Width of the third band of the optical superlattice −2 cos 4x + 3 cos 10x

An atom on the infinite line has H = −d²/dx² + V with V = −2 cos 4x + 3 cos 10x, of period π, in recoil units. Bound the width of band 3, counting the lowest as 1.

Bounds are rounded outwards (lower ones down, upper ones up). Percentages, and bounds on the width for this V, come from the printed numbers.

V is even, so by Floquet theory gap n lies between the levels aₙ and bₙ that grow out of cos nx and sin nx. Band 3 runs from max(a₂, b₂) to min(a₃, b₃), and bounding all four as below shows that these are b₂ and b₃. Adding the amplitudes gives V ≥ v = −5.

b₂ is the lowest level among sin 2x, sin 4x, sin 6x, …, where
V sin 2x = sin 2x − sin 6x − 1.5 sin 8x + 1.5 sin 12x
V sin 4x = −1.5 sin 6x − sin 8x + 1.5 sin 14x
V sin 6x = −sin 2x − 1.5 sin 4x − sin 10x + 1.5 sin 16x
Twice the mean of f(H − E)g, for f and g up to sin 6x, is the matrix

  [5 − E, 0, −1]
  [0, 16 − E, −1.5]
  [−1, −1.5, 36 − E]

At E = 4.97 its pivots in Gaussian elimination (exact in sign) are 0.0300, 11.0 and −2.51. As one is negative, min–max gives b₂ < 4.97. On the omitted waves H − E ≥ q² + v − E, where q ≥ 8 is the wave number. So the Schur complement is at least the matrix minus Σ uuᵀ/(q² + v − E), with u each wave's column of couplings. For the lower bound take E = 4.9:

omitted | u | denominator
sin 8x | (−1.5, −1, 0) | 64 − 5 − 4.9 = 54.1
sin 10x | (0, 0, −1) | 100 − 5 − 4.9 = 90.1
sin 12x | (1.5, 0, 0) | 144 − 5 − 4.9 = 134.1
sin 14x | (0, 1.5, 0) | 196 − 5 − 4.9 = 186.1
sin 16x | (0, 0, 1.5) | 256 − 5 − 4.9 = 246.1

The entries that change are
(1, 1): 0.1 − 2.25/54.1 − 2.25/134.1 ≈ 0.041632
(1, 2): 0 − 1.5/54.1 ≈ −0.027726
(2, 2): 11.1 − 1/54.1 − 2.25/186.1 ≈ 11.069425
(3, 3): 31.1 − 1/90.1 − 2.25/246.1 ≈ 31.079759

The pivots become 0.0416, 11.1 and 6.64. As none is negative, b₂ ≥ 4.9.

b₃ is the second level among sin x, sin 3x, sin 5x, …, where
V sin x = sin 3x − sin 5x − 1.5 sin 9x + 1.5 sin 11x
V sin 3x = sin x − 2.5 sin 7x + 1.5 sin 13x
V sin 5x = −sin x − 1.5 sin 5x − sin 9x + 1.5 sin 15x
Up to sin 5x the matrix is

  [1 − E, 1, −1]
  [1, 9 − E, 0]
  [−1, 0, 23.5 − E]

At E = 9.13 its pivots are −8.13, −0.00700 and 16.7. As two are negative, b₃ < 9.13. For the lower bound take E = 8.93:

omitted | u | denominator
sin 7x | (0, −2.5, 0) | 49 − 5 − 8.93 = 35.07
sin 9x | (−1.5, 0, −1) | 81 − 5 − 8.93 = 67.07
sin 11x | (1.5, 0, 0) | 121 − 5 − 8.93 = 107.07
sin 13x | (0, 1.5, 0) | 169 − 5 − 8.93 = 155.07
sin 15x | (0, 0, 1.5) | 225 − 5 − 8.93 = 211.07

The entries that change are
(1, 1): −7.93 − 2.25/67.07 − 2.25/107.07 ≈ −7.984561
(1, 3): −1 − 1.5/67.07 ≈ −1.022365
(2, 2): 0.07 − 6.25/35.07 − 2.25/155.07 ≈ −0.122725
(3, 3): 14.57 − 1/67.07 − 2.25/211.07 ≈ 14.544430

The pivots become −7.98, 0.00252 and 8.16. As only one is negative, b₃ ≥ 8.93.

So 3.96 ≤ b₃ − b₂ ≤ 4.23. With other numbers of waves in each sector:

waves | b₂ | b₃ | uncertainty/width | time
2 | [4.902, 5.001] | [8.93, 9.13] | 7.4% | 3 ms
3 | [4.908, 4.968] | [8.93, 9.13] | 6.4% | 3 ms
4 | [4.913, 4.930] | [8.953, 8.969] | 0.82% | 2 ms
5 | [4.913, 4.930] | [8.953, 8.968] | 0.79% | 2 ms
6 | [4.913594, 4.913614] | [8.953, 8.968] | 0.37% | 2 ms
7 | [4.913594, 4.913614] | [8.953863, 8.953903] | 0.0015% | 2 ms
8 | [4.9135943, 4.9135995] | [8.953863, 8.953902] | 0.0011% | 2 ms
9 | [4.91359441, 4.91359495] | [8.95386407, 8.95386451] | 2.4×10⁻⁵% | 2 ms

The width therefore lies in [4.04026912, 4.04027010], about 81% of the free value 9 − 4. Against b₃ ≈ 8.9539, the upper bound from three waves, 9.1221, is 0.1682 too high and the lower one, 8.9313, is 0.0226 too low. Using the smallest denominator throughout would leave it 0.0723 too low. Aronszajn's projection of V − v on the same waves leaves it 0.0154 too low.

A band's Wannier function is centred on x = 0 if its two edges have the same parity, and on π/2 otherwise (Kohn, Zak). Certified with up to 24 waves, and rounded outwards:

band | bottom | top | centre
1 | a₀ ≥ −0.170 | b₁ ≤ 0.784 | π/2
2 | a₁ ≥ 0.793 | a₂ ≤ 2.917 | 0
3 | b₂ ≥ 4.913 | b₃ ≤ 8.954 | 0
4 | a₃ ≥ 9.101 | b₄ ≤ 15.856 | π/2
5 | a₄ ≥ 15.980 | b₅ ≤ 23.519 | π/2

Changing one amplitude:

amplitude of cos 10x | width of band 3
−3 | [4.04, 4.05]
0 | [4.12, 4.13]
1.5 | [4.08, 4.09]
3 | [4.04, 4.05]
6 | [3.92, 3.93]
9 | [3.77, 3.78]